Stability against breakup of charges (−2, +3, +1, −1, −1) of masses (10, 3, 1, 1, 1)

Five point charges move in continuous three-dimensional space, with H = Σ pᵢ²/2mᵢ + Σᵢ<ⱼ qᵢqⱼ/rᵢⱼ and ħ = 1. Particles 1 to 5 have charges −2, +3, +1, −1, −1 and masses 10, 3, 1, 1, 1. E is the bottom of the spectrum, at zero total momentum, with identical particles symmetric in space. Labels such as 12 name groups of particles. Is there a bound state, and by how much?

All bounds are rounded outwards (lower ones down, upper ones up). Percentages come from the printed numbers and, except the first trial function's, are rounded down.

By the HVZ theorem the continuum starts at the lowest breakup into two fragments. A trial energy proves binding only against lower bounds on those. A fragment with no attraction counts as 0, and a pair with attraction −g/r and ν = 1/mᵢ + 1/mⱼ has −g²/(2ν). Triples are bounded below by a verified local energy (Barta) or by their pairs, and quadruples by a splitting into triples. Upper bounds come from Gaussians or from their own breakups. Rounded outwards:
12: g = 6, ν = 13/30, energy [−41.539, −41.538]
13: g = 2, ν = 1.1, energy [−1.819, −1.818]
24, 25: g = 3, ν = 4/3, energy −3.375
34, 35: g = 1, ν = 2, energy −0.25
123: [−41.586, −41.538], not shown to be below its pair 12
124, 125: [−42.068, −42.001], at least 1.1% below its pair 12
134, 135: [−1.821, −1.818], not shown to be below its pair 13
234, 235: [−3.384, −3.375], not shown to be below its pair 24
245: [−5.475, −5.464], at least 61% below its pair 24
345: [−0.264, −0.262], at least 4.8% below its pair 34
1234, 1235: [−42.089, −42.001]
1245: [−42.132, −42.024]
1345: [−1.821, −1.818]
2345: [−5.490, −5.464]

The breakups, up to symmetry, are:
fragments | their charges | energy
124 + 35 | 0, 0 | [−42.318, −42.251]
1245 + 3 | −1, +1 | [−42.132, −42.024]
1234 + 5 | +1, −1 | [−42.089, −42.001]
345 + 12 | −1, +1 | [−41.803, −41.800]
123 + 45 | +2, −2 | [−41.586, −41.538]
245 + 13 | +1, −1 | [−7.294, −7.282]
2345 + 1 | +2, −2 | [−5.490, −5.464]
134 + 25 | −2, +2 | [−5.196, −5.193]
234 + 15 | +3, −3 | [−3.384, −3.375]
1345 + 2 | −3, +3 | [−1.821, −1.818]
145 + 23 | −4, +4 | 0
The lowest is 124 + 35.

A first trial function is exp(−Σ aᵢⱼrᵢⱼ²), with a₁₂ = 54, a₁₃ = 0.012, a₂₄ = a₂₅ = 0.078, a₃₄ = a₃₅ = 0.024 and the rest zero. Its kinetic energy is (3/2)Σaν ≈ (3/2)(54 × 13/30 + 0.012 × 1.1 + 2 × 0.078 × 4/3 + 2 × 0.024 × 2) ≈ 35.6. Each ⟨1/r⟩ is √(8/(πΩ)), where Ω is the pair's resistance in a network of conductances aᵢⱼ: Ω₁₂ = 0.01852, Ω₁₃ = 20.54, Ω₁₄ = Ω₁₅ = 10.96, Ω₂₃ = 20.53, Ω₂₄ = Ω₂₅ = 10.94, Ω₃₄ = Ω₃₅ = 21.81, Ω₄₅ = 19.61. The potential energy is −6 × 11.73 − 2 × 0.3521 + 4 × 0.4820 + 3 × 0.3522 − 6 × 0.4825 − 2 × 0.3417 + 0.3604 ≈ −71.3. The total, about −35.7, is 16% short of −42.318.

Sums of such Gaussians, symmetrized and with every aᵢⱼ locally optimized as a random search adds terms, under a growing cap on their widths, give in ball arithmetic the upper bounds U. Margins are relative, and rounded down.
Gaussians | U | margin below −42.318 | below −42.251 (no proof) | seconds
1 | −35.8 | −15.5% | −15.3% | 0.05
4 | −42.0 | −0.752% | −0.595% | 0.2
12 | −42.2 | −0.279% | −0.121% | 1.1
35 | −42.266 | −0.123% | 0.0355% | 2.5
100 | −42.281 | −0.0875% | 0.0710% | 6.2
300 | −42.284 | −0.0804% | 0.0781% | 32

The best U is 0.033 below the fragments' own upper bound, but two upper bounds prove nothing. Binding stays unproved until 124 + 35 can be shown to lie above −42.284. A separate splitting of H into triples gives E ≥ −42.60, so the binding energy is at most 0.349.

In the last trial state (⟨1/r⟩ is rounded so as to raise the energy, and ⟨r⟩ is uncertified):
pairs | qᵢqⱼ | ⟨1/r⟩ | ⟨r⟩ | ⟨r⟩ of the pair alone
12 | −6 | 13.845 | 0.108 | 0.108
13 | −2 | 0.32815 | 3.90 | 0.825
14, 15 | +2 | 0.66751 | 2.53 | –
23 | +3 | 0.32803 | 3.90 | –
24, 25 | −3 | 0.66958 | 2.53 | 0.667
34, 35 | −1 | 0.41038 | 3.59 | 3.00
45 | +1 | 0.34283 | 3.86 | –